Pd³²⁺ with a weaker or stronger exclusion principle

Pd³²⁺ (silicon-like palladium) has 14 electrons and a fixed nucleus, with H = Σᵢ(−½∇ᵢ² − 46/rᵢ) + W (continuum, nonrelativistic, atomic units), where W sums 1/rᵢⱼ over 91 pairs. Suppose that the electrons were fermions with g spin states: g = 2 is the real case, and g = 14 has the same lowest energy as bosons. Bound the lowest energy E(g) for g = 1, 2, 4, 5, 8 and 14.

Bounds on energies and on their ratios are rounded outwards (lower ones down, upper ones up). Gaps and percentages come from the printed numbers.

Without W, shell n holds gn² particles at −1058/n²:

g | shell populations | Σ 1/(2n²) | E(g) ≥
1 | 1, 4, 9 | 3/2 | −3174.0
2 | 2, 8, 4 | 20/9 | −4702.3
4 | 4, 10 | 13/4 | −6877.0
5 | 5, 9 | 29/8 | −7670.5
8 | 8, 6 | 19/4 | −10051.0
14 | 14 | 7 | −14812.0

Smearing the 14 electrons to Gaussians of width s lowers their repulsion, and their difference from a screening charge (charges q shaped like exp(−r²/a²)) has a positive Coulomb energy. Dropping that square gives Onsager's inequality W ≥ Σᵢu(rᵢ) − D, with u(r) = maxₛ[Σq erf(r/√(a² + s²))/r − 1/(√(2π)s)] and D = ΣΣqq′/√(π(a² + a′²)). That leaves independent electrons, whose lowest levels we add up. This holds for every g, with g(2l + 1) places in each level of −½∇² − 46/r + u.

For g = 1, (q, a) = (1.3, 0.048), (3.9, 0.12), (8.7, 0.28) gives D ≤ 387.33 and, per electron, the lower bounds 1s −978.32, 2s −203.90, 2p³ −199.90, 3s −77.90, 3p³ −75.87, 3d⁵ −71.93, so E(1) ≥ −2447.08 − 387.33 ≥ −2834.5. Hartree–Fock for 1s 2s 2p³ 3s 3p³ 3d⁵ gives E(1) ≤ −2798.5.

For g = 2, (q, a) = (1.9, 0.034), (6.5, 0.1), (5.5, 0.28) gives D ≤ 563.44 (the unrounded sum of self-energies near 42.4, 169, 43.1 and cross terms near 132, 41.8, 136) and, per electron, the lower bounds 1s² −941.42, 2s² −190.51, 2p⁶ −183.30, 3s² −74.50, 3p² −71.87, so E(2) ≥ −3656.40 − 563.44 ≥ −4219.9. Hartree–Fock for [Ne] 3s² 3p² gives E(2) ≤ −4145.9.

For g = 4, (q, a) = (2.4, 0.024), (3.5, 0.063), (8, 0.14) gives D ≤ 854.61 and, per electron, the lower bounds 1s⁴ −895.68, 2s⁴ −176.22, 2p⁶ −166.35, so E(4) ≥ −5285.70 − 854.61 ≥ −6140.4. Hartree–Fock for 1s⁴ 2s⁴ 2p⁶ gives E(4) ≤ −6007.9.

For g = 5, (q, a) = (2.6, 0.022), (3.3, 0.051), (8, 0.14) gives D ≤ 930.00 and, per electron, the lower bounds 1s⁵ −882.30, 2s⁵ −174.81, 2p⁴ −164.62, so E(5) ≥ −5944.03 − 930.00 ≥ −6874.1. Hartree–Fock for 1s⁵ 2s⁵ 2p⁴ gives E(5) ≤ −6718.2.

For g = 8, (q, a) = (3.1, 0.019), (4.6, 0.04), (6.2, 0.14) gives D ≤ 1260.25 and, per electron, the lower bounds 1s⁸ −838.71, 2s⁶ −168.91, so E(8) ≥ −7723.14 − 1260.25 ≥ −8983.4. Hartree–Fock for 1s⁸ 2s⁶ gives E(8) ≤ −8748.6.

For g = 14, (q, a) = (2.3, 0.015), (7.4, 0.029), (4.3, 0.056) gives D ≤ 2375.79 (the unrounded sum of self-energies near 141, 753, 132 and cross terms near 588, 192, 569) and, per electron, the lower bounds 1s¹⁴ −741.29, so E(14) ≥ −10378.06 − 2375.79 ≥ −12753.9. Hartree–Fock for 1s¹⁴ gives E(14) ≤ −12327.4. By hand, 14 copies of exp(−ζr) with ζ = 46 − 5 × 13/16 = 41.9375 give −14ζ²/2 ≤ −12311.2.

Each gap, split by evaluating the steps in the determinant, against its exchange and self-interaction energy X (uncertified):

g | gap | gap/upper bound's size | smearing loss | dropped square | the rest | X | gap/X
1 | 36.0 | 1.3% | 13.9 | 21.6 | 0.5 | 71.0 | 0.51
2 | 74.0 | 1.8% | 33.9 | 39.5 | 0.6 | 84.9 | 0.87
4 | 132.5 | 2.2% | 63.0 | 68.4 | 1.1 | 108 | 1.2
5 | 155.9 | 2.3% | 74.0 | 80.6 | 1.3 | 112 | 1.4
8 | 234.8 | 2.7% | 108.8 | 124.2 | 1.8 | 131 | 1.8
14 | 426.5 | 3.5% | 189.4 | 233.4 | 3.7 | 181 | 2.4

Thomas–Fermi theory would make E proportional to g^(2/3), which ratios of the bounds can test.

g | (g/2)^(2/3) | E(g)/E(2), certified | that scaling is
1 | 0.630 | 0.663 to 0.684 | too small
4 | 1.587 | 1.423 to 1.482 | too large
5 | 1.842 | 1.592 to 1.659 | too large
8 | 2.520 | 2.073 to 2.167 | too large
14 | 3.659 | 2.921 to 3.077 | too large

So the exclusion principle costs Pd³²⁺ between 8107.5 and 8608.0 hartree.